Bounds on the spin states of a linear σ bridge between a t₂g² ion with an empty e_g orbital and an e_g² ion

The cluster has seven orbitals and six electrons, with model parameters in eV:
- ion A: orbitals xz, yz, xy and z² at ε = −8, with z² raised by 1; U = 8, J = 1
- ligand L: orbital z at ε = 0; no interaction
- ion B: orbitals z² and x²−y² at ε = −11; U = 8, J = 1
Each atom has Σ εᵢnᵢ + U Σ nᵢ↑nᵢ↓, plus Kanamori's (U − 5J/2)nᵢnⱼ − 2J Sᵢ·Sⱼ + J(c†ᵢ↑c†ᵢ↓cⱼ↓cⱼ↑ + h.c.) for each pair of its orbitals. The hopping −t Σσ (c†ᵢσ cⱼσ + h.c.) has t = 1.2 for A(z²)–L(z) and B(z²)–L(z).

E(S) is this finite model's lowest energy with total spin S, measured from −28 eV, the rounded minimum without hopping. Which spin is lowest, and how much of the Hilbert space does a proof need?

Bounds are rounded outwards (lower ones down, upper ones up, after a tiny safety margin that can shift even round values). Unless stated otherwise, differences and percentages come from the printed numbers.

Write n(s) for an atom with n electrons and spin s. The atomic multiplets used below are
- A: 2(1) at −11; 2(0) at −9; 3(3/2) at −8; 3(1/2) at −5; 4(1) at 5.414
- L: 0 for any filling
- B: 1(1/2) at −11; 2(1) at −17; 2(0) at −15; 3(1/2) at −14

Sort the states of spin S into classes by the multiplet on each atom. If a state's parts have lengths xₖ, then ⟨H⟩ ≥ Σ fₖxₖ² − 2Σ τₖₗxₖxₗ, where fₖ is class k's atomic energy and τₖₗ, for l < k, is the norm of the hopping between two classes. So this comparison matrix's lowest eigenvalue bounds E(S) from below. H also conserves the parity of the electron count in each of {A(z²), L(z), B(z²)}, A(xz), A(yz), A(xy) and B(x²−y²), so each parity sector can have its own matrix, and E(S) is at least the least of their bounds. Numerically a lowest state lies in (odd, odd, even, odd, odd) for S = 0 and 2 and (odd, odd, odd, even, odd) for S = 1. There the matrix has 18 classes for S = 0, 25 classes for S = 1 and 12 classes for S = 2, of which the table lists the main ones.

class | A L B | f | τ to earlier rows, S = 0 | τ to earlier rows, S = 1 | τ to earlier rows, S = 2 | x² at the bound, S = 2 | true weight
1 | 2(1) 2(0) 2(1) | 0 | – | – | – | 0.746 | 0.764
2 | 2(0) 2(0) 2(1) | 2 | no such state | – | no such state | – | –
3 | 2(1) 2(0) 2(0) | 2 | no such state | – | no such state | – | –
4 | 2(1) 1(1/2) 3(1/2) | 3 | 1.20 to 1 | 1.20 to 1, 1.20 to 3 | 1.20 to 1 | 0.083 | 0.083
5 | 3(3/2) 1(1/2) 2(1) | 3 | 1.39 to 1 | 1.39 to 1 | 1.39 to 1 | 0.135 | 0.121
6 | 2(0) 1(1/2) 3(1/2) | 5 | – | 1.20 to 2 | no such state | – | –
7 | 3(3/2) 1(1/2) 2(0) | 5 | no such state | 1.39 to 3 | – | 0.0006 | 0.0004
8 | 3(1/2) 1(1/2) 2(1) | 6 | 0.980 to 1 | 0.980 to 1, 1.70 to 2 | 0.980 to 1 | 0.015 | 0.016
9 | 3(3/2) 0(0) 3(1/2) | 6 | no such state | 1.20 to 4, 1.47 to 5, 0.849 to 7 | 1.20 to 4, 1.47 to 5, 0.849 to 7 | 0.016 | 0.012
10 | 3(1/2) 1(1/2) 2(0) | 8 | – | 0.980 to 3 | no such state | – | –
11 | 3(1/2) 0(0) 3(1/2) | 9 | 1.20 to 4, 1.20 to 6, 1.47 to 8, 0.849 to 10 | 1.20 to 4, 1.20 to 6, 1.47 to 8, 0.849 to 10 | no such state | – | –
12 | 3(3/2) 2(0) 1(1/2) | 9 | no such state | 1.47 to 5, 0.849 to 7 | 1.47 to 5, 0.849 to 7 | 0.003 | 0.002
13 | 3(1/2) 2(0) 1(1/2) | 12 | 1.47 to 8, 0.849 to 10 | 1.47 to 8, 0.849 to 10 | no such state | – | –
14 | 4(1) 0(0) 2(1) | 16.414 | 1.28 to 5, 0.905 to 8 | 1.28 to 5, 0.905 to 8 | 1.28 to 5, 0.905 to 8 | 0.001 | 0.001
the rest | … | … | … | … | … | 0.0003 | 0.0003

With their entries unrounded, the whole matrices' lowest eigenvalues are at least −1.034, −1.255 and −1.131. Next, keep all states below a cut in f. Alone they give an upper bound. Keeping their coupling to the rest, whose own block is replaced by floors from its comparison matrix, gives a lower bound. For S = 2 the cuts keep 3, 8, 41, 74 and 87 of 140 states. The last row is a verified diagonalization, and the others took 2.7 s in all.

method | E(0) | E(1) | E(2)
classes by charge alone | ≥ −1.812 | ≥ −1.937 | ≥ −1.577
classes by multiplet | ≥ −1.045 | ≥ −1.349 | ≥ −1.139
classes by multiplet and parity | ≥ −1.034 | ≥ −1.255 | ≥ −1.131
cut at 1 eV | [−1.034, 0.001] | [−1.255, 0.001] | [−1.131, 0.001]
cut at 3 eV | [−1.034, 0.001] | [−1.255, 0.001] | [−1.131, 0.001]
cut at 6 eV | [−1.034, −0.868] | [−1.093, −0.868] | [−1.127, −0.868]
cut at 10 eV | [−1.033, −1.009] | [−1.064, −1.028] | [−1.099, −1.065]
cut at 16 eV | [−1.033, −1.015] | [−1.052, −1.034] | [−1.087, −1.068]
all states | [−1.0324, −1.0323] | [−1.0510, −1.0509] | [−1.0863, −1.0862]

For S = 2 the multiplet bound in the sector shown misses the last row's upper end by 0.0448 eV, or 4.1% of |E(2)|, which measures the gain from hopping. Making the true state's couplings between classes all negative accounts for <0.1% of the unrounded slack; that part is interference around loops of classes. The ground state is a quintet, as the same diagonalization puts the spins not shown at or above 1.82 eV, and the triplet is 35.2 to 35.4 meV higher. Given its upper bound, the rows down to the cut at 10 eV already exclude the other spins shown. Comparing the bounds by multiplet and parity with each other would wrongly favour S = 1. Successive intervals from S = 0 are in the ratio 1 : 1.90, where a Heisenberg coupling gives 1 : 2 and pure double exchange gives equal ones.

With every hopping scaled, the bound by multiplet and parity and a numerical eigenvector give these brackets.

factor | E(0) | E(1) | E(2) | width/|E(2)|
0.25 | [−0.07848, −0.07847] | [−0.0801, −0.0786] | [−0.07925, −0.07889] | 0.46%
0.5 | [−0.29828, −0.29825] | [−0.321, −0.300] | [−0.3087, −0.3039] | 1.6%
1.5 | [−2.0085, −2.0018] | [−2.645, −2.059] | [−2.279, −2.157] | 5.7%
2 | [−3.140, −3.115] | [−4.297, −3.231] | [−3.619, −3.402] | 6.4%